Can one electron bind five equal nuclei as a twisted bow tie? Bounding the critical charge with a few certificates

An electron moves around these fixed nuclei, whose positions in bohr are R times these (x, y, z):
  1: charge 1 at (0, 0, 0)
  2: charge 1 at (0.4, 0, 0.87)
  3: charge 1 at (−0.4, 0, 0.87)
  4: charge 1 at (0, 0.4, −0.87)
  5: charge 1 at (0, −0.4, −0.87)
E(R) is the ground-state energy. In atomic units, without the constant repulsion between the nuclei, H = −∇²/2 + V, where V is the sum over the nuclei of −(charge)/(distance from the nucleus). Write Δ for ∇².

The nuclei repel with an energy C/R, where C, the sum of their inverse distances at R = 1, is just over 8.863. If every nucleus has charge Z ≤ 2 instead, and all distances are divided by Z, the total energy is Z²(E(R) + ZC/R). An atom and bare nuclei far apart have −Z²/2. So the shape is bound only if
  ZC < −R(E(R) + 1/2).
Variational calculations with many Gaussians find the right side largest near R = 3, where E ≈ −1.9470 makes it 4.341 (computed). So the condition can be met up to about Z = 0.490. The task is to prove, without a basis set, that the right side is at most K = 4.5 for every R up to 10.

A few values of R are enough. With lengths in units of R, R²H is the kinetic energy plus R times a fixed potential, so R²E(R) is a minimum of linear functions of R. It is therefore concave, and lies above its chords. It is 0 at R = 0. The claim is that it lies above the parabola −R²/2 − KR. If a proved bound E ≥ e puts it above by a margin
  m = R²(1/2 + e) + KR,
call √(2m) that point's radius. The chord between two points R₁ < R₂ stays above the parabola if R₂ − R₁ is at most the sum of their radii, since the tangent from each point touches the parabola one radius away. So it is enough to cover the range from 0 to 10 with intervals of these radii, the last of them centred at 10 or beyond.

The local energy of φ = exp(−S) is
  W = Hφ/φ = V + ΔS/2 − |∇S|²/2.
For any state ψ, integration by parts gives ⟨ψ|H − W|ψ⟩ = ∫|∇ψ − ψ∇φ/φ|²/2 ≥ 0, so E ≥ inf W (Barta's inequality). Here S must be finite inside the region. It may have cusps, but no kink across a surface, which would add a delta function to W. “Proved” means that W ≥ the bound was verified for all configurations by interval arithmetic on boxes, with 1/r as a coordinate far away, and with each pole bounded through its coefficient. Proved bounds on E, and their radii, are rounded down.

Terms that are alike share a coefficient, and are written as sums:
  Σ is over all the nuclei
  Σ_A is over nucleus 1
  Σ_B is over nuclei 2, 3, 4 and 5
  Σ_K is over the pairs (2, 3) and (4, 5), 0.80R apart
  Σ_L is over the pairs (1, 2), (1, 3), (1, 4) and (1, 5), 0.96R apart
Inside a sum, a is the electron's distance from the first nucleus and b from the second. So |∇a| = 1 and Δa = 2/a, and c = ∇a·∇b is the cosine of the angle between the directions to the two nuclei. Also r² = x² + y² + z².

Each new term in S comes from a scan of simple ones, with constants sized from the charges and the variational calculation at that R. Every candidate in turn is added, with all the coefficients roughly optimized, and one is picked by how much of the gap to the computed E it closes, with a penalty for its length. The other candidates shown are sampled afterwards, favouring those that gain, but leaving out any that beat it or nearly tie.

Round 1. Try R = 1. There E ≈ −4.26 (computed), which would allow a radius of 1.2. With only the terms Σ_A(a) and Σ_B(a), S loses too much of the margin. Try about 35 candidates for another term, including these:
  term | best bound | radius
  ln(Σ(exp(−2a))) | −4.49 | 1.0
  ln(Σ(1/(3 + a))) | −4.70 | 0.77
  ln(Σ(1/(3 + a)⁴)) | −4.54 | 0.96
  ln(2 Σ_A(exp(−1.2a)) + Σ_B(exp(−1.2a))) | −4.34 | 1.1
Keep ln(2 Σ_A(exp(−1.2a)) + Σ_B(exp(−1.2a))).
With S = −0.2 Σ_A(a) + 0.18 Σ_B(a) − 1.7 ln(2 Σ_A(exp(−1.2a)) + Σ_B(exp(−1.2a))), E ≥ −4.38 is proved.
So m = 1²(1/2 − 4.38) + 4.5×1 ≈ 0.620, and the radius is at least 1.11, which reaches from 0 to 2.11. The intervals now reach R = 2.11.

Round 2. Step beyond the intervals by about the last radius, and try R = 3. There E ≈ −1.947 (computed), which would allow a radius of 0.98. The terms so far give at best −2.077 (computed), which loses too much of the margin. Try about 100 candidates for another term, including these:
  term | best bound | radius
  Σ_K(ln(a² + b²)) | −2.038 | none
  ln(2 Σ_A(exp(−0.8a)) + Σ_B(exp(−0.8a))) | −1.986 | 0.50
  ln(2 Σ_A(exp(−0.5a)) + Σ_B(exp(−0.5a))) | −1.991 | 0.40
  ln(Σ(exp(−2a))) | −2.035 | none
Keep ln(2 Σ_A(exp(−0.8a)) + Σ_B(exp(−0.8a))). That is still too low, so try about 110 candidates for another term, including these:
  term | best bound | radius
  Σ_B(1/(0.5 + a²)) | −1.984 | 0.54
  Σ_A(√(5 + a²)) | −1.973 | 0.70
  Σ_B(√(5 + a²)) | −1.975 | 0.67
  Σ_B(1/(2 + a²)) | −1.982 | 0.57
Keep Σ_A(√(5 + a²)).
With S = −0.238 Σ_A(a) − 0.007 Σ_B(a) + 0.26 ln(2 Σ_A(exp(−1.2a)) + Σ_B(exp(−1.2a))) − 2.3 ln(2 Σ_A(exp(−0.8a)) + Σ_B(exp(−0.8a))) + 0.4 Σ_A(√(5 + a²)), E ≥ −1.974 is proved.
So m = 3²(1/2 − 1.974) + 4.5×3 ≈ 0.234, and the radius is at least 0.68, which reaches from 2.32 to 3.68. That leaves a hole between 2.11 and 2.32.

Round 3. Try R = 2.2, inside the hole. There E ≈ −2.451 (computed), which would allow a radius of 0.96.
With S = −0.35 Σ_A(a) − 0.03 Σ_B(a) + 0.2 ln(2 Σ_A(exp(−1.2a)) + Σ_B(exp(−1.2a))) − 2.7 ln(2 Σ_A(exp(−0.8a)) + Σ_B(exp(−0.8a))) + 0.5 Σ_A(√(5 + a²)), E ≥ −2.488 is proved.
So m = 2.2²(1/2 − 2.488) + 4.5×2.2 ≈ 0.278, and the radius is at least 0.74, which reaches from 1.46 to 2.94. The intervals now reach R = 3.68.

Round 4. Step beyond the intervals by about the last radius, and try R = 4.3. There E ≈ −1.496 (computed), which would allow a radius of 1.4. The terms so far give at best −1.527 (computed), which loses too much of the margin. Try about 90 candidates for another term, including these:
  term | best bound | radius
  ln(Σ(exp(−0.8a))) | −1.513 | 1.1
  ln(Σ(exp(−1.2a))) | −1.520 | 0.99
  Σ_L(a/(5 + b)) | −1.526 | 0.87
Keep ln(Σ(exp(−0.8a))).
With S = −0.07 Σ_A(a) + 0.096 Σ_B(a) + 0.26 ln(2 Σ_A(exp(−1.2a)) + Σ_B(exp(−1.2a))) − 2.6 ln(2 Σ_A(exp(−0.8a)) + Σ_B(exp(−0.8a))) − 0.04 Σ_A(√(5 + a²)) + 0.8 ln(Σ(exp(−0.8a))), E ≥ −1.515 is proved.
So m = 4.3²(1/2 − 1.515) + 4.5×4.3 ≈ 0.583, and the radius is at least 1.07, which reaches from 3.23 to 5.37. The intervals now reach R = 5.37.

Round 5. Step beyond the intervals by about the last radius, and try R = 6.3. There E ≈ −1.166 (computed), which would allow a radius of 2.0.
With S = 0.013 Σ_A(a) + 0.066 Σ_B(a) + 0.5 ln(2 Σ_A(exp(−1.2a)) + Σ_B(exp(−1.2a))) − 3 ln(2 Σ_A(exp(−0.8a)) + Σ_B(exp(−0.8a))) − 0.05 Σ_A(√(5 + a²)) + ln(Σ(exp(−0.8a))), E ≥ −1.178 is proved.
So m = 6.3²(1/2 − 1.178) + 4.5×6.3 ≈ 1.44, and the radius is at least 1.69, which reaches from 4.61 to 7.99. The intervals now reach R = 7.99.

Round 6. The end of the range needs a certificate of its own, so try R = 10. There E ≈ −0.918 (computed), which would allow a radius of 2.5.
With S = 0.03 Σ_A(a) + 0.04 Σ_B(a) + 0.79 ln(2 Σ_A(exp(−1.2a)) + Σ_B(exp(−1.2a))) − 3.3 ln(2 Σ_A(exp(−0.8a)) + Σ_B(exp(−0.8a))) − 0.03 Σ_A(√(5 + a²)) + 0.9 ln(Σ(exp(−0.8a))), E ≥ −0.922 is proved.
So m = 10²(1/2 − 0.922) + 4.5×10 ≈ 2.80, and the radius is at least 2.36, which reaches from 7.64 to 12.36. The intervals now reach R = 12.36.

These 6 certificates prove E(R) ≥ −1/2 − 4.5/R for all R ≤ 10. So at none of those sizes can one electron bind this shape if 0.508 ≤ Z ≤ 2, where the lower end is just over K/C. In particular, H₅⁴⁺ is not bound in this shape at any of these sizes.